A two-dimensional donor in a disc with a magnetic field, a flux line and a Neumann wall: local-energy bounds

In effective atomic units, H = ½(−i∇ + A)² − 1/r acts in the 2D continuum region r < 6, with ∂ψ/∂r = 0 at r = 6. The vector potential A_φ = 0.025r + 0.25/r describes a uniform field B = 0.05 and a line of 0.25 flux quanta at the centre. States go as e^(imφ). The wave function is regular at r = 0. Bound E, the second level with m = −1, from both sides. Levels are counted within that sector.

Bounds are rounded outwards (lower ones down, upper ones up). Gaps come from the printed numbers.

Here ½(m/r + A_φ)² = (9/32)/r² − 0.01875 + 0.0003125r², so the kinetic energy has angular momentum 3/4.

Put r = 6x and write the radial function as r^(3/4) f(x). On 0 < x < 1,
  Hf = [−100x f″ − 250f′ − (1200 + 135x − 81x³)f]/(7200x).
The boundary condition is f′(1) = −(3/4)f(1). Any such f with one simple node and a bounded local energy e = Hf/f is the second eigenfunction of H − e, with eigenvalue 0, so E lies between the extremes of e. The node is put at x = 7/15. For e to stay finite, f needs f′(0) = −(24/5)f(0) (the cusp) and f″(7/15) = −(75/14)f′(7/15).

The simplest choice is f = 267785 − 1285368x + 2285586x² − 1922400x³ + 625725x⁴ = (7 − 15x)(38255 − 101649x + 108693x² − 41715x³). Then e = (−1486025 − 2770665x + 4275900x² − 289116x³ + 978237x⁴ − 375435x⁵)/(30604000 − 81319200x + 86954400x² − 33372000x³), which is least near x = 0.64 and greatest at x = 1, so −0.269 ≤ E ≤ 0.117.

Degree 5 allows:
  f = (7 − 15x)(3640 − 9672x + 11679x² − 7206x³ + 1815x⁴) = 25480 − 122304x + 226833x² − 225627x³ + 120795x⁴ − 27225x⁵,
  f′ = −122304 + 453666x − 676881x² + 483180x³ − 136125x⁴,
  f″ = 453666 − 1353762x + 1449540x² − 544500x³,
  7200x·Hf = −15458100x + 48907890x² − 23555175x³ − 35919729x⁴ + 34736148x⁵ − 14600412x⁶ + 9784395x⁷ − 2205225x⁸,
  e = (−736100 + 751590x + 488875x² − 662874x³ + 233658x⁴ − 194562x⁵ + 49005x⁶)/(8736000 − 23212800x + 28029600x² − 17294400x³ + 4356000x⁴).
Expand both polynomials in x^j(1 − x)^(6 − j):
j | numerator | denominator | ratio
0 | −736100 | 8736000 | −0.0843
1 | −3665010 | 29203200 | −0.1255
2 | −6794675 | 43005600 | −0.1580
3 | −5913474 | 37416000 | −0.1580
4 | −2347314 | 19562400 | −0.1200
5 | −419018 | 5299200 | −0.0791
6 | −70408 | 614400 | −0.1146
The denominators are positive, so f has no other zero and e is a weighted mean of the ratios. Rows 3 and 5, rounded outwards, prove −0.1581 ≤ E ≤ −0.0790. Subdivision sharpens that to −0.1388 ≤ E ≤ −0.0842, with e least near x = 0.51.

Degree 6 does better:
  f = (7 − 15x)(3710 − 9858x + 12681x² − 9832x³ + 4455x⁴ − 900x⁵) = 25970 − 124656x + 236637x² − 259039x³ + 178665x⁴ − 73125x⁵ + 13500x⁶,
  f′ = −124656 + 473274x − 777117x² + 714660x³ − 365625x⁴ + 81000x⁵,
  f″ = 473274 − 1554234x + 2143980x² − 1462500x³ + 405000x⁴,
  7200x·Hf = −19564650x + 82566810x² − 112058625x³ + 48131379x⁴ + 22047822x⁵ − 27310284x⁶ + 12649365x⁷ − 5923125x⁸ + 1093500x⁹,
  e = (−931650 + 1935360x − 1188925x² − 255726x³ + 501912x⁴ − 224964x⁵ + 120285x⁶ − 24300x⁷)/(8904000 − 23659200x + 30434400x² − 23596800x³ + 10692000x⁴ − 2160000x⁵).
Expand both polynomials in x^j(1 − x)^(7 − j):
j | numerator | denominator | ratio
0 | −931650 | 8904000 | −0.1046
1 | −4586190 | 38668800 | −0.1186
2 | −9141415 | 75463200 | −0.1211
3 | −9777701 | 85327200 | −0.1146
4 | −6310792 | 59104800 | −0.1068
5 | −2677084 | 24775200 | −0.1081
6 | −700826 | 5913600 | −0.1185
7 | −68008 | 614400 | −0.1107
Rows 2 and 0, rounded outwards, prove −0.1212 ≤ E ≤ −0.1046. Subdivision sharpens that to −0.1159 ≤ E ≤ −0.1046, with e least near x = 0.35.

The next level in the sector is Δ ≈ 0.497 higher. Polynomials that share a numerical solution's node, near x = 0.4662, are fitted to flatten e about its energy. Checked exactly, they give:
degree | lower | upper | gap/Δ | seconds
6 | −0.1153 | −0.1071 | 0.016 | 0.01
8 | −0.112613 | −0.112521 | 1.9e-4 | 0.02
10 | −0.11256925 | −0.11256830 | 1.9e-6 | 0.02
12 | −0.1125687691 | −0.1125687625 | 1.3e-8 | 0.03

At E ≈ −0.1126 the eigenfunction's series begins 1 − 4.8x + 9.19x² − 10.6x³ + 8.63x⁴ − 5.50x⁵, and f/25970 begins 1 − 4.8x + 9.11x² − 9.97x³ + 6.88x⁴ − 2.82x⁵. The printed f of degree 6 has ⟨r⟩ ≈ 4.192, against 4.198 for the eigenfunction (both uncertified). Its bounds are 0.023 Δ apart, while its mean energy is only 1.6e-6 Δ below E (from unrounded values). With the node held at 7/15, the fit of degree 12 gives only −0.1138 ≤ E ≤ −0.1122, a gap of 0.0032 Δ.

Local-energy bounds on the lowest level at five values of m:
m | lower | upper
1 | −0.15698 | −0.15697
0 | −0.88228 | −0.88227
−1 | −0.34378 | −0.34377
−2 | −0.16245 | −0.16244
−3 | −0.05924 | −0.05923
So E lies above the lowest levels of m = 1, 0, −1 and −2, and below every level of m = −3.